N-representability conditions along a potential curve: starting from two C–H σ bonds of the molecule C=C=CC(C)C

We compare three geometries.
A. The molecule C₆H₁₀ (SMILES C=C=CC(C)C, with its heavy atoms numbered from the left). Bond lengths in Å: C6–H15, C6–H16 1.09.
B. The molecule C₆H₁₀, with its C6–H14, C6–H15 and C6–H16 bonds stretched from 1.09 to 1.25 Å.
C. The molecule C₆H₁₀, with its C6–H14, C6–H15 and C6–H16 bonds stretched from 1.09 to 1.45 Å.

We keep 4 electrons in 4 localized RHF/6-31G* orbitals, and freeze the other 42. Filled in the mean field: 1 = σ(C6–H16), 2 = σ(C6–H15). Empty: 3 = σ*(C6–H16), 4 = σ*(C6–H15).

H = Σ h_pq E_pq + ½ Σ (pq|rs)(E_pq E_rs − δ_qr E_ps), where E_pq = a_p†a_q + b_p†b_q, and a and b annihilate up and down electrons. Our bounds are for this finite model, defined by these rounded integrals, with h_pq = h_qp, (pq|rs) = (qp|rs) = (rs|pq) and all others zero. Repulsion integrals under 10 were replaced by their mean field. All energies are in millihartree. H leaves out the nuclear repulsion and the frozen electrons' energy, which change with the geometry, so only the gaps can be compared between geometries. Each integral is given at A/B/C.
h11 = −2136/−1962/−1782, h22 = −2134/−1961/−1784, h33 = −1271/−1300/−1304, h44 = −1267/−1296/−1300, h12 = −141/−128/−116, h13 = −172/−168/−163, h14 = −56/−46/−44, h23 = −66/−47/−44, h24 = −172/−167/−162, h34 = −11/−20/−28
(11|11) = 690/636/578, (11|22) = 405/372/340, (11|33) = 634/598/556, (11|44) = 416/386/355, (22|22) = 691/638/581, (22|33) = 418/388/358, (22|44) = 636/600/558, (33|33) = 634/609/577, (33|44) = 429/404/377, (44|44) = 636/611/579
(12|12) = 16/15/14, (13|13) = 156/158/160, (14|14) = 20/18/17, (23|23) = 20/18/17, (24|24) = 156/159/161, (34|34) = 22/21/20
(11|12) = 19/19/19, (11|23) = 28/28/29, (11|24) = 94/91/87, (22|12) = 20/19/18, (22|13) = 94/91/88, (22|14) = 28/28/29, (22|23) = 10/0/0, (33|12) = 13/13/14, (33|23) = 20/21/22, (33|24) = 101/102/101, (44|12) = 13/13/13, (44|13) = 101/101/100, (44|14) = 20/21/23
(12|13) = 0/10/14, (12|14) = 16/14/12, (12|23) = 16/14/13, (12|24) = 0/10/15, (12|34) = 15/13/12, (13|24) = 41/43/45, (14|23) = 14/12/10, (14|34) = 18/17/15, (23|34) = 18/17/16

We want one set of conditions that bounds the energy E of the lowest singlet well at all three geometries. Which are needed where? The variational 2-RDM (two-electron reduced density matrix) lower bound, or bootstrap, is a semidefinite program. Its unknowns are the one- and two-body moments (expectation values), and it minimizes ⟨H⟩ under conditions that the true state meets. The moments that it finds, the minimizer, need not be those of any state. They can be taken real, and averaged over spin rotations. We start with the sum rules ⟨N⟩ = 4, ⟨E_pq N⟩ = 4⟨E_pq⟩ and ⟨S²⟩ = 0, and with ⟨O†O⟩ ≥ 0 for every O that removes two electrons (the P condition), adds two (Q) or moves one (G). At each step we try further conditions, going on to larger ones, up to a limit, if none gains much. We shortlist them by their results, and from that list keep the cheapest that lowers the largest gap at least nine tenths as much as the best.

For orbital 1, say, α1 = a1†a1, β1 = b1†b1, α1′ = 1 − α1, n1 = E11, m1 = 2 − n1, S1 is its spin, and z1, s1 and d1 project on zero, single and double occupation. Numbers are computed in floating point unless they are called proved. Proved bounds are rounded outwards. Unproved energies and gains can be off by 1 in their last digit, as we round them so that they add up. Working uses the printed numbers, an expectation value given without working uses the unrounded moments, and a 0 may be a small number rounded.

The upper bounds come from trial states. Their main configurations are given as the number of electrons in each orbital, with their weights rounded down.
At A, the lowest singlet eigenvector is at −5601.714, with 2200 98.2%, 2002 0.79%, 0220 0.78%, 1111 0.11%.
At B, the lowest singlet eigenvector is at −5153.692, with 2200 97.2%, 2002 1.2%, 0220 1.2%, 1111 0.17%, 0022 0.02%.
At C, the lowest singlet eigenvector is at −4694.013, with 2200 95.2%, 2002 2.2%, 0220 2.1%, 1111 0.26%, 0022 0.06%.

Step 1. P, Q and G leave gaps of 1.109, 1.332 and 1.689.

We look at A. We show a few of the moments, rounded, in units of 10⁻⁴. We mostly pick ones that differ a lot from the trial state's, or that a test below depends on.
moment | meaning | trial state | minimizer
d3 | σ*(C6–H16) doubly occupied | 81 | 87
m1m2 | holes in σ(C6–H16) times holes in σ(C6–H15) | 16 | 41
m1n4 | holes in σ(C6–H16) times electrons in σ*(C6–H15) | 19 | 42
m2n3 | holes in σ(C6–H15) times electrons in σ*(C6–H16) | 19 | 42
n3n4 | electrons in σ*(C6–H16) times electrons in σ*(C6–H15) | 15 | 41
E31² | a pair from σ(C6–H16) to σ*(C6–H16) | −1776 | −1836
E42² | a pair from σ(C6–H15) to σ*(C6–H15) | −1779 | −1839
Against the trial state, the minimizer changes the terms of H that move no electrons by +1.09. Among the others, it saves most on moving a pair from σ(C6–H16) to σ*(C6–H16) (−0.93), then a pair from σ(C6–H15) to σ*(C6–H15) (−0.93).
With K = n3 + n4 electrons excited, ⟨K(K − 1)⟩/⟨K⟩ would be 1 for double excitations alone. It is 1.02 in the trial state and 1.20 in the minimizer, whose excitations come in larger bunches.

To find the numbered tests, we scan thousands of simple inequalities at the minimizer, and pick a few that it breaks, favouring short ones with a large estimated gain.

Erdahl's T2 condition is ⟨O†O + OO†⟩ ≥ 0 for any sum O of products of a creator followed by two annihilators. The three-body terms cancel.
(1) This tests the amplitude for moving two electrons from σ(C6–H15) and σ*(C6–H16) to σ(C6–H16) and σ*(C6–H15) with the T2 operators u = b3†a1a3, v = b3†a2a4 and w = b4†a2a3, writing (u,v) for ⟨u†v + vu†⟩.
(u,u) = ⟨α1α3β3′ + α1′α3′β3⟩ = ⟨½ n3 − d3 + ⅔ S1·S3⟩ = ½(180) − 87 + ⅔(−4) ≈ 0.3
(v,v) = ⟨α2β3′α4 + α2′β3α4′⟩ = ⟨½ n4 + ¼ m2n3 − ¼ m2n4 − ¼ n3n4 + ⅓ S2·S3 + ⅓ S2·S4 + ⅓ S3·S4⟩ = ½(180) + ¼(42) − ¼(354) − ¼(41) + ⅓(4) + ⅓(−4) + ⅓(−4) ≈ 0.4
(w,w) = ⟨α2α3β4′ + α2′α3′β4⟩ = ⟨½ n3 − ¼ m2n3 + ¼ m2n4 − ¼ n3n4 + ⅓ S2·S3 + ⅓ S2·S4 + ⅓ S3·S4⟩ = ½(180) − ¼(42) + ¼(354) − ¼(41) + ⅓(4) + ⅓(−4) + ⅓(−4) ≈ 156
(u,v) = ⟨a2†a4†a3a1⟩ = ⟨⅙ E21E43 − ⅙ E41E23⟩ = ⅙(−6) − ⅙(−4) ≈ −0.3
(u,w) = ⟨−a1†b4†b3a2⟩ = ⟨−⅓ E12E43 − ⅙ E42E13⟩ = −⅓(−124) − ⅙(100) ≈ 24.7
(v,w) = ⟨−a4†b4†b3a3⟩ = ⟨−½ E43²⟩ = −½(50) = −25
For O = 4u − 3v − w, (O,O) = 16(0.3) + 9(0.4) + 156 − 24(−0.3) − 8(24.7) + 6(−25) = −176, which is impossible. The trial state gives 11.5.

We look at B.
moment | meaning | trial state | minimizer
d3 | σ*(C6–H16) doubly occupied | 130 | 139
m1m2 | holes in σ(C6–H16) times holes in σ(C6–H15) | 27 | 65
n3n4 | electrons in σ*(C6–H16) times electrons in σ*(C6–H15) | 26 | 65
E31² | a pair from σ(C6–H16) to σ*(C6–H16) | −2250 | −2313
E43² | a pair from σ*(C6–H16) to σ*(C6–H15) | 38 | 79
Against the trial state, the minimizer changes the terms of H that move no electrons by +1.31. Among the others, it saves most on moving a pair from σ(C6–H16) to σ*(C6–H16) (−0.99), then a pair from σ(C6–H15) to σ*(C6–H15) (−0.98), then a pair from σ(C6–H16) to σ*(C6–H15) (−0.32).
⟨K(K − 1)⟩/⟨K⟩ is 1.19, against 1.03 in the trial state.

(2) This tests the amplitude for moving two electrons from σ(C6–H15) and σ*(C6–H16) to σ(C6–H16) and σ*(C6–H15) with the T2 operators u = b3†a1a3, v = b3†a2a4 and w = b4†a2a3.
(u,u) = ⟨α1α3β3′ + α1′α3′β3⟩ = ⟨½ n3 − d3 + ⅔ S1·S3⟩ = 0
(v,v) = ⟨α2β3′α4 + α2′β3α4′⟩ = ⟨½ n4 + ¼ m2n3 − ¼ m2n4 − ¼ n3n4 + ⅓ S2·S3 + ⅓ S2·S4 + ⅓ S3·S4⟩ = 0
(w,w) = ⟨α2α3β4′ + α2′α3′β4⟩ = ⟨½ n3 − ¼ m2n3 + ¼ m2n4 − ¼ n3n4 + ⅓ S2·S3 + ⅓ S2·S4 + ⅓ S3·S4⟩ = 251
(u,v) = ⟨a2†a4†a3a1⟩ = ⟨⅙ E21E43 − ⅙ E41E23⟩ = 0
(u,w) = ⟨−a1†b4†b3a2⟩ = ⟨−⅓ E12E43 − ⅙ E42E13⟩ = 39
(v,w) = ⟨−a4†b4†b3a3⟩ = ⟨−½ E43²⟩ = −39
For O = 5u − 3v − w, (O,O) = 25(0) + 9(0) + 251 − 30(0) − 10(39) + 6(−39) = −373, which is impossible. The trial state gives 14.6.

We look at C.
moment | meaning | trial state | minimizer
d4 | σ*(C6–H15) doubly occupied | 230 | 243
z1 | σ(C6–H16) empty | 225 | 240
m1m2 | holes in σ(C6–H16) times holes in σ(C6–H15) | 54 | 110
n3n4 | electrons in σ*(C6–H16) times electrons in σ*(C6–H15) | 51 | 109
E31² | a pair from σ(C6–H16) to σ*(C6–H16) | −2956 | −3024
Against the trial state, the minimizer changes the terms of H that move no electrons by +1.65. Among the others, it saves most on moving a pair from σ(C6–H16) to σ*(C6–H16) (−1.09), then a pair from σ(C6–H15) to σ*(C6–H15) (−1.08), then two electrons from σ(C6–H16) and σ(C6–H15) to σ*(C6–H16) and σ*(C6–H15) (−0.81).

(3) The spin of σ*(C6–H15) can couple to σ(C6–H16) only while that holds one electron, and S1·S4 is −¾ in a singlet and ¼ in a triplet. So S1·S4 ≤ ¼ s1.
⟨¼ s1 − S1·S4⟩ = ¼(16) − 10 = −6, which is impossible. The trial state gives 1.1.

(4) This tests the amplitude for moving two electrons from σ(C6–H15) and σ*(C6–H16) to σ(C6–H16) and σ*(C6–H15) with the T2 operators u = b4†a2a4, v = b4†a1a3 and w = b3†a1a4.
(u,u) = ⟨α2α4β4′ + α2′α4′β4⟩ = ⟨½ n4 − d4 + ⅔ S2·S4⟩ = 0
(v,v) = ⟨α1α3β4′ + α1′α3′β4⟩ = ⟨½ n3 − ¼ m1n3 + ¼ m1n4 − ¼ n3n4 + ⅓ S1·S3 + ⅓ S1·S4 + ⅓ S3·S4⟩ = 1
(w,w) = ⟨α1β3′α4 + α1′β3α4′⟩ = ⟨½ n4 + ¼ m1n3 − ¼ m1n4 − ¼ n3n4 + ⅓ S1·S3 + ⅓ S1·S4 + ⅓ S3·S4⟩ = 435
(u,v) = ⟨a2†a4†a3a1⟩ = ⟨⅙ E21E43 − ⅙ E41E23⟩ = −1
(u,w) = ⟨−a1†b4†b3a2⟩ = ⟨−⅓ E12E43 − ⅙ E42E13⟩ = 69
(v,w) = ⟨−a4†b4†b3a3⟩ = ⟨−½ E43²⟩ = −66
For O = 5u − 3v − w, (O,O) = 25(0) + 9(1) + 435 − 30(−1) − 10(69) + 6(−66) = −612, which is impossible. The trial state gives 38.

T1 is like T2, but for products of three annihilators. Braces limit O to some orbitals. Three sets in braces give the orbitals for each of O's three factors. Doublet or quartet limits O to that spin. We can ask that a few orbitals have a positive reduced density matrix, with only the electron numbers and spins that the other orbitals can complete. Its higher moments are new unknowns, shared with any other condition on those orbitals.
A condition's cost is its number of Lagrange multipliers: one for an equation or inequality, and r(r + 1)/2 for each spin block with r rows, which makes 424 for P, Q and G. Its gain is the rise in the bound when we add it and solve again.
To search for good orbitals for a type of condition, we estimate the gains of many choices at one geometry, solve with up to three of the most promising, and list the best at that geometry. Other candidates may just take the orbitals of a numbered test. In all we solve with 17 conditions, and list 10.
condition | cost | gain at A | gain at B | gain at C | largest gap
(1) alone | 1 | 0.806 | 0.830 | 0.847 | 0.842
(4) alone | 1 | 0.779 | 0.907 | 0.962 | 0.727
quartet T2 on {3,4} | 3 | 0.000 | 0.000 | 0.000 | 1.689
(2) with any coefficients | 6 | 0.863 | 0.947 | 0.993 | 0.696
(4) with any coefficients | 6 | 0.861 | 0.948 | 1.002 | 0.687
quartet T1 | 10 | 0.000 | 0.000 | 0.000 | 1.689
density matrix of {1,4} | 15 | 0.022 | 0.037 | 0.068 | 1.621
T1 on {2}{1,3}{2,4} | 24 | 0.642 | 0.751 | 0.806 | 0.883
T2 on {1,3}†{4}{2,4} | 24 | 0.321 | 0.409 | 0.443 | 1.246
doublet T1 on {1,2}{3,4}{3,4} | 36 | 0.942 | 1.062 | 1.138 | 0.551
We keep doublet T1 on {1,2}{3,4}{3,4}, and the gaps become 0.167, 0.270 and 0.551.

Step 2. The largest gap is at C.
moment | meaning | trial state | minimizer
m2 | holes in σ(C6–H15) | 486 | 498
z2 | σ(C6–H15) empty | 228 | 233
S3·S4 | spin correlation of σ*(C6–H16) and σ*(C6–H15) | −15 | −19
E21E31 | electrons from σ(C6–H16) to σ(C6–H15) and from σ(C6–H16) to σ*(C6–H16) | −16 | −54
E31E42 | electrons from σ(C6–H16) to σ*(C6–H16) and from σ(C6–H15) to σ*(C6–H15) | −840 | −902

(5) This tests the amplitude for moving two electrons from σ(C6–H16) to σ(C6–H15) and σ*(C6–H16) with the T2 operators u = b2†a1a2, v = b3†a1a3 and w = b1†a2a3.
(u,u) = ⟨α1α2β2′ + α1′α2′β2⟩ = ⟨½ m2 − z2 + ⅔ S1·S2⟩ = ½(498) − 233 + ⅔(−19) ≈ 3.3
(v,v) = ⟨α1α3β3′ + α1′α3′β3⟩ = ⟨½ n3 − d3 + ⅔ S1·S3⟩ = ½(492) − 230 + ⅔(−12) = 8
(w,w) = ⟨β1′α2α3 + β1α2′α3′⟩ = ⟨½ m2 − ¼ m1m2 + ¼ m1n3 − ¼ m2n3 + ⅓ S1·S2 + ⅓ S1·S3 + ⅓ S2·S3⟩ = ½(498) − ¼(64) + ¼(945) − ¼(70) + ⅓(−19) + ⅓(−12) + ⅓(7) ≈ 444
(u,v) = ⟨−a2†b3†b2a3⟩ = ⟨⅔ S2·S3⟩ = ⅔(7) ≈ 4.7
(u,w) = ⟨a3†b2†b1a1⟩ = ⟨½ E21E31⟩ = ½(−54) = −27
(v,w) = ⟨−a2†b3†b1a1⟩ = ⟨−½ E21E31⟩ = −½(−54) = 27
For O = 14u − 9v + w, (O,O) = 196(3.3) + 81(8) + 444 − 252(4.7) + 28(−27) − 18(27) ≈ −688, which is impossible. The trial state gives 172.

We solve with 22 conditions, and list 7.
condition | cost | gain at A | gain at B | gain at C | largest gap
(5) with any coefficients | 6 | 0.000 | 0.007 | 0.035 | 0.516
T1 on {1}{2}{2,3} | 7 | 0.000 | 0.000 | 0.020 | 0.531
doublet T1 on {3}{1,3}{1,2,4} | 36 | 0.039 | 0.040 | 0.078 | 0.473
T1 on {1,2,3} | 37 | 0.045 | 0.053 | 0.094 | 0.457
T2 on {2,3}†{3}{1,4} | 46 | 0.007 | 0.011 | 0.031 | 0.520
density matrix of {1,2,3} | 78 | 0.102 | 0.125 | 0.215 | 0.336
doublet T1 on {1,3}{3,4}{1,2,3} | 91 | 0.105 | 0.148 | 0.270 | 0.281
We keep doublet T1 on {1,3}{3,4}{1,2,3}, and the gaps become 0.062, 0.122 and 0.281.

Step 3. The largest gap is at C. The unit is now 10⁻⁵.
moment | meaning | trial state | minimizer
d4 | σ*(C6–H15) doubly occupied | 2298 | 2320
m2 | holes in σ(C6–H15) | 4859 | 4928
n3 | electrons in σ*(C6–H16) | 4797 | 4865
E31n4 | an electron from σ(C6–H16) to σ*(C6–H16), times electrons in σ*(C6–H15) | −111 | −266
E31E42 | electrons from σ(C6–H16) to σ*(C6–H16) and from σ(C6–H15) to σ*(C6–H15) | −8395 | −8727

(6) This tests the amplitude for moving two electrons from σ(C6–H15) and σ*(C6–H16) to σ(C6–H16) and σ*(C6–H15) with the T2 operators u = b4†a1a4, v = b4†a3a4 and w = b4†a2a3.
(u,u) = ⟨α1α4β4′ + α1′α4′β4⟩ = ⟨½ n4 − d4 + ⅔ S1·S4⟩ = 184
(v,v) = ⟨α3α4β4′ + α3′α4′β4⟩ = ⟨½ n4 − d4 + ⅔ S3·S4⟩ = 38
(w,w) = ⟨α2α3β4′ + α2′α3′β4⟩ = ⟨½ n3 − ¼ m2n3 + ¼ m2n4 − ¼ n3n4 + ⅓ S2·S3 + ⅓ S2·S4 + ⅓ S3·S4⟩ = 4474
(u,v) = ⟨a3†a1α4 − a3†a1β4⟩ = ⟨−⅙ E31n4 − ⅓ E41E34⟩ = 5
(u,w) = ⟨a1†a4†a3a2⟩ = ⟨⅙ E12E43 − ⅙ E42E13⟩ = −901
(v,w) = ⟨−a4†a2α3 + a4†a2β4⟩ = ⟨½ E42n4 − ⅙ E42n3 + ⅙ E32E43⟩ = 106
For O = 5u − 3v + w, (O,O) = 25(184) + 9(38) + 4474 − 30(5) + 10(−901) − 6(106) = −380, which is impossible. The trial state gives 283. Mixing in 380/663 ≈ 57% of the trial state would repair it, so alone it can close at most that much of the gap.

We solve with 10 conditions, and list 6.
condition | cost | gain at A | gain at B | gain at C | largest gap
(6) alone | 1 | 0.000 | 0.004 | 0.007 | 0.274
quartet T1 | 10 | 0.000 | 0.000 | 0.000 | 0.281
T2 on {1,2}†{4}{1,2} | 46 | 0.001 | 0.000 | 0.000 | 0.281
T2 on {1,3}†{2}{1,2,4} | 65 | 0.000 | 0.000 | 0.001 | 0.280
density matrix of {1,2,4} | 78 | 0.026 | 0.046 | 0.073 | 0.208
T1 on {1,3}{1,4}{2,4} | 88 | 0.012 | 0.037 | 0.082 | 0.199
We keep T1 on {1,3}{1,4}{2,4}, and the gaps become 0.050, 0.085 and 0.199.

T2′ extends T2 by letting each of its two squares add its own single annihilators, on any of the same orbitals, to O.
The non-parallelity error, the largest gap less the smallest, has gone from 0.580 to 0.149. For comparison, P, Q and G would leave 0.041, 0.062 and 0.124 with all of T1 at a cost of 220, or 0.001, 0.005 and 0.018 with all of T2′ at a cost of 2928.

For the conditions that we kept, the Lagrange multipliers write H as a constant plus terms with nonnegative expectation values (a sum-of-squares certificate, too long to print). Rounding them and the trial states, checking in exact arithmetic and rounding the result outwards proves −5601.764 ≤ E(A) ≤ −5601.713, −5153.777 ≤ E(B) ≤ −5153.691 and −4694.212 ≤ E(C) ≤ −4694.013.
Evaluating the certificate in the trial state shows where the remaining gap at C is, rounded so as to add up: 0.023 in P, 0.020 in Q, 0.118 in G, 0.007 in doublet T1 on {1,2}{3,4}{3,4}, 0.019 in doublet T1 on {1,3}{3,4}{1,2,3} and 0.012 in T1 on {1,3}{1,4}{2,4}.